Casimir bounds for Cr₄Ni as a square pyramid

Sites 1, 2, 3, 4 are Cr³⁺ (s = 3/2); site 5 is Ni²⁺ (s = 1). H = Σ J Sᵢ·Sⱼ over 8 bonds (model values, cm⁻¹):
J = 6 on 1–2, 1–4, 2–3, 3–4
J = −4 on 1–5, 2–5, 3–5, 4–5
Bound E₀, the lowest of its 768 energies, by splitting H into solvable pieces.

Bounds are rounded outwards (lower ones down, upper ones up). Gaps come from the printed bounds.

If H is a sum of pieces, E₀ is at least the sum of their lowest eigenvalues. S(A) sums the spins on the sites A, so S(A)² = Σ s(s+1) + 2Σ Sᵢ·Sⱼ. Two such spins of sizes a and b, coupled to c (written a ⊗ b → c), have S(A)·S(B) = [c(c+1) − a(a+1) − b(b+1)]/2. Images are under the 8 symmetries generated by (2 4) and (1 2)(3 4).

Minimizing each bond, E₀ ≥ −4×6×(3/2)×(3/2 + 1) − 4×4×1×(3/2) = −114. That would need S₁·S(2,4) = −2×3.75 = −7.5, below its minimum −6.

A star is a site with some of its neighbours. A linear program shares the couplings among stars:
  3 S₁·S(2,4) ≥ −3×(3/2)×(3 + 1) = −18; likewise S₂·S(1,3), S₃·S(2,4) and S₄·S(1,3)
  −4 S₁·S₅ ≥ −4×(3/2)×1 = −6; likewise S₂·S₅, S₃·S₅ and S₄·S₅
Pairs in several pieces get their full J: 2×3 = 6 on 1–2 (and pairs equivalent by symmetry). So E₀ ≥ −4×18 − 4×6 = −96. Triangles such as S(1,2,5)² gain nothing. Bicliques such as S(1,3)·S(2,4,5) gain nothing.

S(A)², S(B)² and S(A)·S(B) commute, so mixed pieces are solvable too, bonded or not:
  −4 S₅·S(1,2,3,4) + 2 S(1,2,3,4)² is least at 1 ⊗ 1 → 2: −4×1 + 2×2 = 0
  S₁·S(2,4) − S(2,4)² is least at 3/2 ⊗ 3 → 3/2: (−6) − 12 = −18 [4 images]
Pairs in several pieces get their full J: 4 + 2×1 = 6 on 1–2; 4 − 2×2 = 0 on 1–3 (and pairs equivalent by symmetry). So E₀ ≥ −4×18 = −72.

Any state's mean energy bounds E₀ from above. A collinear state with 2, 4 down frustrates 2–5, 4–5 and gives −4×13.5 − 2×6 + 2×6 = −54. In a coupled state Sᵢ acts as gᵢS(A) (projection theorem), with g = 1 at first. Joining A to B adds the energy K times the product S(A)·S(B), where K = Σ J gᵢgⱼ over the bonds between them:
  Align S(1,3) to 3: g = 1/2.
  Align S(2,4) to 3: g = 1/2.
  S(1,3) with S(2,4), 3 ⊗ 3 → 0: product (0 − 12 − 12)/2 = −12, K = 4×6×(1/2)×(1/2) = 6, energy −72.
So E₀ ≤ −72, with S = 1 carried by S₅.

method | certified E₀ | relative gap to −72.000
8 bonds | ≥ −114.000 | 58%
+ 27 stars | ≥ −96.000 | 33%
+ 4 triangles | ≥ −96.000 | 33%
+ 7 bicliques | ≥ −96.000 | 33%
5 pieces as above | ≥ −72.000 | 0
SDP, ⟨O†O⟩ ≥ 0 for O linear in the spins (3 moments, <0.1 s) | ≥ −92.667 | 29%
SDP, O quadratic (16 moments, <0.1 s) | ≥ −72.084 | 0.12%
collinear | ≤ −54.000 | 25%
coupled | ≤ −72.000 | 0

The bounds meet: E₀ = −72 cm⁻¹ exactly, and the coupled state minimizes every piece of the last split at once.